An organic radical with 11 nuclei, in a field

An electron spin 1/2 has H = 200 Sᶻ + Σ A S·I (model values, MHz) with 6 × ¹⁹F (I = 1/2, A = 24), 3 × ¹³C (I = 1/2, A = 6) and 2 × ¹⁴N (I = 1, A = −60). Bound the lowest energy E at M = Sᶻ + Σ Iᶻ = −5, 0 and 2.

Bounds are rounded outwards (lower ones down, upper ones up), and the pieces' minima and the coefficients in Hψ/ψ are rounded down. Gains and percentages come from the printed bounds.

A star of bonds has no sign problem, so by Perron–Frobenius each group's total spin K is maximal in the lowest state, K = (3, 3/2, 2). Give each a piece A S·K + βSᶻ − μm, with m = Sᶻ + Kᶻ. These sum to H − μM if Σβ = 200 + 2μ, and then E ≥ μM + the sum of their minima. Their lower Breit–Rabi levels are −A/4 − μm − ½√(A²(K+½)² + 2Aβm + β²), or AK/2 ± β/2 − μm in the stretched states m = ±(K+½). With μ = 0, β = (166, 34, 0) gives E ≥ −122.761 − 22.164 − 60.000 = −204.925 at every M.

Barta's bound is E ≥ min Hψ/ψ for any ψ > 0, with the off-diagonal elements made negative. View a group as 2K qubits with n up, and take ψ = Π zⁿ. To the diagonal energy, flip-flops add −Σ|A|z(2K − n)/2 with the electron up, and −Σ|A|n/(2z) with it down.

M = −5. The basis state Sᶻ = −1/2, Kᶻ = (−1, −3/2, −2) gives E ≤ −(200 − 24×1 − 6×3/2 + 60×2)/2 = −143.5. With μ = −14 the minima are:
  A = 24, β = 226.7, at m = −3/2: −6 − 21 − ½√(84² − 16322.4 + 226.7²) ≥ −129.624
  A = 6, β = −2.5, at m = −2 (stretched): 4.5 + 1.25 − 28 ≥ −22.250
  A = −60, β = −52.2, at m = −3/2: 15 − 21 − ½√(150² − 9396 + 52.2²) ≥ −68.907
So E ≥ −129.624 − 22.250 − 68.907 + 70 = −150.781. With z = (2.538, 0.2185, 0.642), Hψ/ψ is at least:
  electron up, Σn = 1: −142.243 + 42.456n₁ + 3.655n₂ − 10.74n₃, least at (0, 0, 1): −152.983
  electron down, Σn = 2: −119.5 − 16.729n₁ − 16.73n₂ − 16.729n₃, least at (0, 2, 0): −152.96
So E ≥ −152.983 by Barta. Diagonalizing 9 states certifies [−150.7404, −150.7403], with ⟨Kᶻ⟩ ≈ (−1.10, −1.49, −1.94).

M = 0. The basis state Sᶻ = −1/2, Kᶻ = (3, −1/2, −2) gives E ≤ −(200 + 24×3 − 6×1/2 + 60×2)/2 = −194.5. With μ = −3.7 the minima are:
  A = 24, β = 165.6, at m = 5/2: −6 + 9.25 − ½√(84² + 19872 + 165.6²) ≥ −113.317
  A = 6, β = 43.9, at m = −2 (stretched): 4.5 − 21.95 − 7.4 ≥ −24.850
  A = −60, β = −16.9, at m = −3/2: 15 − 5.55 − ½√(150² − 3042 + 16.9²) ≥ −60.806
So E ≥ −113.317 − 24.850 − 60.806 = −198.973. With z = (3, 3, 1), Hψ/ψ is at least:
  electron up, Σn = 6: −243.5 + 48n₁ + 12n₂, least at (0, 2, 4): −219.5
  electron down, Σn = 7: −119.5 − 16n₁ − 4n₂, least at (6, 1, 0): −219.5
So E ≥ −219.5 by Barta. Diagonalizing 38 states certifies [−197.6436, −197.6435], with ⟨Kᶻ⟩ ≈ (2.96, −0.49, −1.97).

M = 2. The basis state Sᶻ = −1/2, Kᶻ = (3, 3/2, −2) gives E ≤ −(200 + 24×3 + 6×3/2 + 60×2)/2 = −200.5. With μ = −2.7 the minima are:
  A = 24, β = 167, at m = 5/2: −6 + 6.75 − ½√(84² + 20040 + 167²) ≥ −116.495
  A = 6, β = 40, at m = 0: −1.5 − ½√(12² + 40²) ≥ −22.381
  A = −60, β = −12.4, at m = −5/2 (stretched): −60 + 6.2 − 6.75 ≥ −60.550
So E ≥ −116.495 − 22.381 − 60.550 − 5.4 = −204.826. With z = (4, 19, 1), Hψ/ψ is at least:
  electron up, Σn = 8: −459.5 + 60n₁ + 60n₂, least at (4, 0, 4): −219.5
  electron down, Σn = 9: −119.5 − 15n₁ − 3.158n₂, least at (6, 3, 0): −218.974
So E ≥ −219.5 by Barta. Diagonalizing 31 states certifies [−203.4645, −203.4644], with ⟨Kᶻ⟩ ≈ (2.97, 1.50, −1.98).

Each bound's distance from the upper end of E's enclosure, relative to that end's gain below the basis state. The last two bounds optimize a log ψ that is quadratic in the n's:
M | gain | pieces | Barta | quadratic, lower | quadratic, upper
−5 | 7.2403 | 0.56% | 31% | −150.7404 (<0.01%) | −150.7403 (<0.01%)
0 | 3.1435 | 42% | 695% | −198.22 (18%) | −197.6402 (0.10%)
2 | 2.9644 | 46% | 541% | −203.4661 (0.057%) | −203.4640 (0.013%)